Orientation of ⁶⁹Ga¹²⁷I in 50 kV/cm and 15 GW/cm²

Treat ⁶⁹Ga¹²⁷I as a rigid linear rotor with B = 1.691 GHz. A static field of 50 kV/cm acts on its dipole of 2.75 D, and a nonresonant laser of 15 GW/cm², polarized along that field, acts on its polarizability anisotropy of 7.2 Å³ (B3LYP/def2-TZVPPD). The coupling is 0.5034 GHz per D·kV/cm and 0.3163 GHz per Å³·GW/cm². In units of B, rounded, with constants dropped and nuclear spin ignored,

H = J² − 40.9 cos θ − 20.2 cos²θ,

where θ is the angle between axis and field. The angular momentum J has projection M = 0 on the field. Bound the lowest energy E in this sector, and its ⟨cos θ⟩. All claims are about this model, not about experiment.

Bounds, including derived ones and the tabulated min U and max U, are rounded outwards (lower ones down, upper ones up). Slacks come from the printed numbers.

Put c = cos θ and write the state's θ dependence as f(c). Then H takes f to −(1 − c²)f″ + 2cf′ + (−40.9c − 20.2c²)f. Dropping the derivatives gives E ≥ −61.10, from c = 1. The field-free state f = 1 has ⟨c⟩ = 0 and ⟨c²⟩ = 1/3, so E ≤ −6.73.

For f = exp(∫W dc) the local energy is

U = −40.9c − 20.2c² + 2cW − (1 − c²)(W′ + W²),

and Barta's inequalities put E between its least and greatest values on [−1, 1]. The least is concave in W, so finding a good polynomial W is a convex problem.

W = 6 gives U = −36 − 28.9c + 15.8c², with minimum −49.215 at c = 0.91.

W = 6.6572 − 0.6654c gives U ≈ −43.652912 − 18.726198c + 21.679355c² − 8.859402c³ + 0.442757c⁴, with minima −49.11655 at c = 0.84 and −49.11640 at c = 1.

W = 6.95889 − 1.28702c + 0.32372c² gives U ≈ −47.13913 − 9.7171988c + 18.2032058c² − 15.784313c³ + 6.0570896c⁴ − 0.8332682c⁵ + 0.1047946c⁶, with minima −49.109347 at c = 0.74 and −49.109350 at c = 0.95.

In the table, Ritz's upper bound uses a polynomial f of one degree more than W. Degree 25 gives E ≤ −49.10874381, which is 42.4 below the field-free state's energy. Slack is the distance from min U up to that bound, relative to 42.4. The moments are those of the dual optimum, an uncertified distribution on the lowest points of U.

degree of W | min U | slack | max U | Ritz | ⟨c⟩ | ⟨c²⟩ | time
0 | −49.22 | 0.26% | 9 | −32 | 0.920 | 0.846 | 30 ms
1 | −49.1166 | 0.019% | 7 | −42.6 | 0.918 | 0.849 | 80 ms
2 | −49.10935 | 0.0014% | 4 | −46.8 | 0.918 | 0.850 | 80 ms
3 | −49.108817 | 0.00017% | 2 | −48.46 | 0.918 | 0.850 | 100 ms
5 | −49.1087454 | 3.8×10⁻⁶% | −2 | −49.083 | 0.918 | 0.850 | 200 ms

The state of degree 25 has ⟨c⟩ = 0.918 and ⟨c²⟩ = 0.850. Altogether −49.1087454 ≤ E ≤ −49.10874381, or about −83.04 GHz for ⁶⁹Ga¹²⁷I. Barta's lower bound is closer than Ritz's upper one in every row. The constant W = 40.9/2 would make U flat, and the bound exact, if the cos²θ coupling were W² ≈ 418 in place of 20.2.

E is concave in the coupling x = 40.9 of cos θ, with slope −⟨cos θ⟩. Lower bounds on either side (each from its own W), with the Ritz bound at x (rounded up), therefore enclose the slope. W of degree 0 gives E ≥ −40.05 at x = 30.9 and E ≥ −58.45 at 50.9, so (−40.05 + 49.1)/10 ≤ ⟨cos θ⟩ ≤ (−49.1 + 58.45)/10, or 0.905 ≤ ⟨cos θ⟩ ≤ 0.935. W of degree 1 gives E ≥ −46.365 at x = 37.9 and E ≥ −51.874 at 43.9, so (−46.365 + 49.108)/3 ≤ ⟨cos θ⟩ ≤ (−49.108 + 51.874)/3, or 0.9143 ≤ ⟨cos θ⟩ ≤ 0.9220. W of degree 5 gives E ≥ −49.0169273 at x = 40.8 and E ≥ −49.2005693 at 41, so (−49.0169273 + 49.1087438)/0.1 ≤ ⟨cos θ⟩ ≤ (−49.1087438 + 49.2005693)/0.1, or 0.918165 ≤ ⟨cos θ⟩ ≤ 0.918255. The mean dipole of ⁶⁹Ga¹²⁷I along the field is between 2.52495 and 2.52521 D.

Gaps and ratios use the printed bounds unless stated. Intermediate decimals and uncertified values are each rounded from full precision. The final lower bound is the table's at degree 5.